Boundary terms in a cluster bound for the t–J model on the square lattice with flux π at n = 2/3

Spin-½ electrons move on an infinite two-dimensional lattice with sites A and B in each cell, and the operators c are projected so that no site is doubly occupied. Each cell's bonds, with the far end's cell offset in brackets, are of two types:
  α: A–B, B–A(1,0), with t = 1
  β: A–A(0,1), with t = 1; B–B(0,1), with t = −1
Each site has four bonds.

  H = Σ_bonds [−t T_ij + J(S_i·S_j − (1/4) n_i n_j)],

with T_ij = Σ_σ (c†_iσ c_jσ + h.c.), n_i = n_i↑ + n_i↓ and S_i the spin at i. Here J = 0.2. There are n = 2/3 electrons per site, or 4/3 per cell, and e is the ground-state energy per site.

Take the cluster A00 B00 A01 B01 A02 B02, with sites numbered 1 to 6 in that order. Sites are named by position, so B10 is site B of cell (1,0). Which equalities between the means of equivalent operators raise its lower bound on e most, starting from equal weights?

Bounds are rounded outwards (lower ones down, upper ones up). Gaps and percentages come from the printed numbers.

Averaging a ground state over the lattice's symmetries keeps its energy and gives equivalent terms equal means. All sites are equivalent. Symmetries may change signs of c, so within a type a hopping on a bond of opposite t counts with a minus sign. So if a cluster operator h has the same total coefficient, for each type of term, as one cell of H − μ Σ n_i, then 2e − (4/3)μ = ⟨h⟩, which is at least the lowest level λ of h over all sectors of particle number and Sᶻ. Each bound has its own best μ, and a cluster's means refer to a mixture of the lowest states of h with the right density. The cluster has the bonds α 12 34 56, β 13 24 35 46. Equal weights give
  h = −(2/3)(T_12 + T_34 + T_56) − 0.5(T_13 + T_35) + 0.5(T_24 + T_46) + (2/15)(S_1·S_2 + S_3·S_4 + S_5·S_6) − (1/30)(n_1 n_2 + n_3 n_4 + n_5 n_6) + 0.1(S_1·S_3 + S_2·S_4 + S_3·S_5 + S_4·S_6) − 0.025(n_1 n_3 + n_2 n_4 + n_3 n_5 + n_4 n_6) − μ[(1/3)(n_1 + n_2 + n_3 + n_4 + n_5 + n_6)],
and e ≥ −1.1567 at μ ≈ 0.90. The largest sector has 90 states. Some of the means that should agree are (uncertified)
  T_12 0.618, T_34 0.512;
  S_1·S_2 0.084, S_3·S_4 −0.257;
  n_1 n_2 0.348, n_3 n_4 0.401.

Upper bounds come from trial states. Uncorrelated sites, filled at random, have energy −2/45. A Fermi sea with one fixed spin direction on each site (a net spin of 0.33 per site) gives e ≤ −0.7483. Separate strips holding 7/8 of the bonds, in matrix-product states of bond dimension 120, give e ≤ −0.8116. A gap is the distance from a lower bound to −0.8116, relative to the energy −2/45 + 0.8116 ≈ 0.7672 gained over the uncorrelated sites.

If operators F and G are equivalent in the lattice, a multiple of F − G may be added to h, and the best one forces ⟨F⟩ = ⟨G⟩. The sign changes can also make a mean vanish. Such operators are left out here, although forcing them to zero may gain more than any of these relations. Below, operators are averaged over the permutations generated by (1 5)(2 6). We write S_ij = ½ c†_i σ c_j + h.c. (σ being the Pauli matrices). For the five types of operator whose means disagree most, among simple ones on up to three orbitals, imposing just the most violated relation gives
  −n_4 T_23 − n_1 T_23, with mean 0.508: e ≥ −1.1377;
  S_1·S_2 − S_3·S_4, with mean 0.341: e ≥ −1.1358;
  S_3·S_24 + S_2·S_13, with mean 0.284: e ≥ −1.1370;
  n_4 S_1·S_2 − n_1 S_3·S_4, with mean 0.164: e ≥ −1.1367;
  S_4·S_12 − S_2·S_34, with mean 0.127: e ≥ −1.1392.
Each step below makes such trials and keeps the best, reoptimizing all coefficients. An arrow is a translation, and ~ another symmetry.
step | F | G | their sites | ⟨F⟩, ⟨G⟩ before | both after | lower bound | its rise as a share of the starting gap
1 | S_1·S_2 | S_3·S_4 | A00 B00 → A01 B01 | 0.084, −0.257 | −0.069 | −1.1358 | 6.1%
2 | T_12 | T_34 | A00 B00 → A01 B01 | 0.596, 0.505 | 0.563 | −1.1337 | 0.6%
3 | n_1 n_2 | n_3 n_4 | A00 B00 → A01 B01 | 0.395, 0.323 | 0.367 | −1.1243 | 2.7%
4 | n_3 S_1·S_4 | n_2 S_1·S_4 | A01 A00 B01 ~ B00 A00 B01 | −0.015, −0.038 | −0.023 | −1.1236 | 0.2%
5 | −n_4 T_23 | n_1 T_23 | B01 B00 A01 ~ A00 B00 A01 | −0.001, −0.169 | −0.070 | −1.1155 | 2.3%
6 | n_3 T_14 | −n_2 T_14 | A01 A00 B01 ~ B00 A00 B01 | −0.018, −0.122 | −0.058 | −1.1123 | 0.9%
7 | −n_4 T_13 | n_1 T_24 | B01 A00 A01 ~ A00 B00 B01 | −0.354, −0.380 | −0.368 | −1.1120 | 0.1%
8 | T_13 | −T_24 | A00 A01 ~ B00 B01 | 0.450, 0.432 | 0.440 | −1.1106 | 0.4%
9 | n_4 S_2·S_3 | n_1 S_2·S_3 | B01 B00 A01 ~ A00 B00 A01 | −0.038, −0.057 | −0.049 | −1.1094 | 0.3%
10 | n_2 n_4 n_6 | n_1 n_3 n_5 | B00 B01 B02 ~ A00 A01 A02 | 0.218, 0.204 | 0.211 | −1.1093 | 0.03%
11 | S_2·S_16 | S_1·S_25 | B00 A00 B02 ~ A00 B00 A02 | −0.073, −0.084 | −0.078 | −1.1092 | 0.03%

At step 3 the largest mismatch, 0.127 between n_3 T_14 and −n_2 T_14, would have gained 0.0014, against 0.0094 for the one kept. Steps 4, 5, 6, 7, 9, 10 and 11 bring in operators that h did not contain. Rounded to three decimals, the final certificate, at μ = 1.099, adds to h
  −0.378(S_1·S_2 − S_3·S_4) + 0.289(T_12 − T_34) − 0.051(n_1 n_2 − n_3 n_4) + 0.382(n_3 S_1·S_4 − n_2 S_1·S_4) + 0.135(−n_4 T_23 − n_1 T_23) + 0.116(n_3 T_14 + n_2 T_14) + 0.448(−n_4 T_13 − n_1 T_24) + 0.348(T_13 + T_24) + 0.319(n_4 S_2·S_3 − n_1 S_2·S_3) + 0.056(n_2 n_4 n_6 − n_1 n_3 n_5) + 0.034(S_2·S_16 − S_1·S_25).
With 0, 1, 2, … electrons the lowest levels are about 0.00, −1.72, −2.86, −3.677, −3.684, −3.50, −2.82. The proved minimum gives e ≥ [−3.6839 + 1.099 × 4/3]/2 ≥ −1.1093. A separate certificate, not shown, has less rounded coefficients, and its own minimum over all particle numbers gives −1.1092.

Optimizing the weights of H's terms imposes 9 relations and gives −1.1228. Whole families add to that:
family | more relations | lower bound | share of that gap closed
+ S_k·S_ij | 19 | −1.1068 | 5.1%
+ n_k S_i·S_j | 19 | −1.1087 | 4.5%
+ n_k T_ij | 19 | −1.1104 | 4.0%
+ the families on up to two orbitals together | 5 | −1.1228 | 0%
+ the families on up to three orbitals together | 69 | −1.1045 | 5.9%
The single families' largest mismatches at the optimized weights are S_4·S_12 0.003 against S_1·S_34 −0.040; n_3 S_1·S_4 −0.016 against n_1 S_2·S_3 −0.041; n_3 T_14 −0.043 against n_1 T_23 −0.124.
The families T_ij, n_i n_j, S_i·S_j and n_k n_i n_j, with twelve relations in all, gain next to nothing alone and have no row. The last row took 3 s from a warm start, and the eleven chosen relations reach 91% of its gain over their starting point.

The gap 0.2929 of the best bound splits among the terms of H by the difference of their uncertified means (each T as on the first bond of its type):
term | coefficient per site | mean in the bound | in the best trial state | part of the gap
T_ij on α bonds | −1 | 0.6094 | 0.3296 | 0.280
T_ij on β bonds | −1 | 0.4229 | 0.4289 | −0.006
S_i·S_j on β bonds | 0.2 | −0.1210 | −0.0255 | 0.019
Three smaller terms, not listed, make up −0.0001.

Result: −1.1045 ≤ e ≤ −0.8116, a gap of 38%. The lower bound comes from adding the families on up to three orbitals together, by a separate certificate that is not shown. The best mean-field energy found, −0.7483, is too high by 0.0633 to 0.3562.